The fourth heavy-hole miniband of a Ge/SiGe superlattice with eight layers in 20.5 nm

At zero in-plane momentum, a heavy hole's envelope u(z) has H = −(d/dz) p (d/dz) + V, with p = (38.1/m) meV nm² for a relative mass m. These model layers repeat without end:

layer | material | d (nm) | V (meV) | m
1 | Si0.3Ge0.7 | 0.5 | 210 | 0.22
2 | Ge | 4 | 0 | 0.2
3 | Si0.15Ge0.85 | 2 | 100 | 0.21
4 | Si0.3Ge0.7 | 1.5 | 210 | 0.22
5 | Ge | 4 | 0 | 0.2
6 | Si0.3Ge0.7 | 2 | 210 | 0.22
7 | Ge | 5 | 0 | 0.2
8 | Si0.15Ge0.85 | 1.5 | 100 | 0.21

Enclose miniband 4 for all Bloch vectors, in meV.

All bounds are rounded outwards (lower ones down, upper ones up). Widths, gaps and percentages come from the printed bounds.

A free (Neumann) cut lets u jump, so it can only lower the levels. A hard (Dirichlet) one forces u = 0, and can only raise them. Neither leaves any dependence on the Bloch vector. Cutting all eight interfaces leaves boxes with levels V + p(jπ/d)², from j = 0 if free and j = 1 if hard. Here p ≈ 173.1818, 190.50, 181.4286, 173.1818, 190.50, 173.1818, 190.50, 181.4286 and pπ²/d² ≈ 6836.9, 117.51, 447.66, 759.66, 117.51, 427.31, 75.206, 795.83. Rounded outwards, the free levels start 0, 0, 0, 75, 100 and the hard ones 76, 118, 118, 301, 471.

Cutting through the middles of layers 1, 4 and 6 leaves three wells.

between layers | lowest free levels ≥ | lowest hard levels ≤
1 and 4 | 28.3, 125.8 | 57.4, 201.5
4 and 6 | 40.9, 156.8 | 62.6, 248.6
6 and 1 | 29.8, 107.6, 210.2 | 37.9, 148.2, 320.2

Sorted, these put miniband 4 in [107.6, 148.2] and miniband 5 above 125.8, which doesn't separate them.

Each level is certified by a count. A layer's solution with end values u and w gives ⟨H − E⟩ = a(u² + w²) − 2buw, where q = √(|E − V|/p), a = pq cot qd and b = pq/sin qd (hyperbolic if E < V). Adding these forms gives an exact Schur complement, a cyclic matrix in which neighbouring interfaces couple by −b (the last by +b if u is antiperiodic). So the levels below E number Σ ⌊qd/π⌋, over layers with E > V, plus that matrix's negative pivots (Wittrick–Williams).

By Floquet theory the bottom of miniband 4 is the fourth antiperiodic level. At E = 118.2, with p and q unrounded in the later columns:

layer | E − V | q | qd | a | b
1 | −91.8 | 0.7281 | 0.364 | 361.530 | 338.830
2 | 118.2 | 0.7877 | 3.151 | 16291.897 | −16292.588
3 | 18.2 | 0.3167 | 0.633 | 78.243 | 97.077
4 | −91.8 | 0.7281 | 1.092 | 158.075 | 95.340
5 | 118.2 | 0.7877 | 3.151 | 16291.897 | −16292.588
6 | −91.8 | 0.7281 | 1.456 | 140.582 | 62.170
7 | 118.2 | 0.7877 | 3.939 | 146.641 | −209.811
8 | 18.2 | 0.3167 | 0.475 | 111.712 | 125.625

From the interface before layer 1, the diagonal is 473.242, 16653.427, 16370.140, 236.318, 16449.972, 16432.479, 287.223, 258.353 and the corner entry 125.625. These rounded entries have pivots 473, 16411, 195, 188, 16402, 248, 272, 0.20, of the same signs as the exact ones, so the count is 3 + 0 = 3 and the bottom is above 118.2.

The top of miniband 4 is the fourth periodic level. At E = 121.3:

layer | E − V | q | qd | a | b
1 | −88.7 | 0.7157 | 0.358 | 361.02 | 339.08
2 | 121.3 | 0.7980 | 3.192 | 3021.94 | −3025.76
3 | 21.3 | 0.3426 | 0.685 | 76.05 | 98.22
4 | −88.7 | 0.7157 | 1.073 | 156.73 | 95.94
5 | 121.3 | 0.7980 | 3.192 | 3021.94 | −3025.76
6 | −88.7 | 0.7157 | 1.431 | 138.96 | 62.83
7 | 121.3 | 0.7980 | 3.990 | 134.02 | −202.65
8 | 21.3 | 0.3426 | 0.514 | 110.11 | 126.45

From the interface before layer 1, the diagonal is 471.13, 3382.96, 3097.99, 232.78, 3178.67, 3160.90, 272.98, 244.13 and the corner entry −126.45. These rounded entries have pivots 471, 3139, 181, 180, 3127, 233, 256, −0.34, of the same signs as the exact ones, so the count is 3 + 1 = 4 and the top is below 121.3.

Bisecting on the same count gives the levels for each choice of cut:

cut at | bottom ≥ | top ≤ | excess over the last row's width | time
every interface | 75 | 301 | 7383% | –
every barrier | 107.6 | 148.2 | 1244% | 0.7 s
middle of layer 1 only | 113.9 | 135.0 | 599% | 0.1 s on average
middle of layer 2 only | 52.7 | 130.7 | 2483% | –
middle of layer 3 only | 115.57 | 125.27 | 221% | –
middle of layer 4 only | 117.91 | 121.35 | 14% | –
middle of layer 5 only | 52.4 | 150.2 | 3138% | –
middle of layer 6 only | 114.1 | 125.8 | 287% | –
middle of layer 7 only | 52.7 | 139.0 | 2758% | –
middle of layer 8 only | 111.0 | 150.4 | 1205% | –
no cut | 118.23 | 121.25 | – | 0.1 s

The free cut in layer 1 loses about 4.3 at the bottom. Adding γu² just after it and subtracting γu² just before it changes nothing in the uncut crystal, but makes the bound 116.64 at γ = −20, 118.23 at γ = −41 and 108.64 at γ = −82 meV nm. These γ are chosen from the uncut crystal's edge state, as about half, once and twice its p(du/dz)/u ≈ −41.0 there.

With no cut, the bottom is also at most 118.24 and the top at least 121.24, so the width lies in [3.00, 3.02]. Miniband 3 ends in [52.37, 52.38], so the gap below lies in [65.85, 65.87]. Miniband 5 starts in [150.77, 150.78], so the gap above lies in [29.52, 29.54].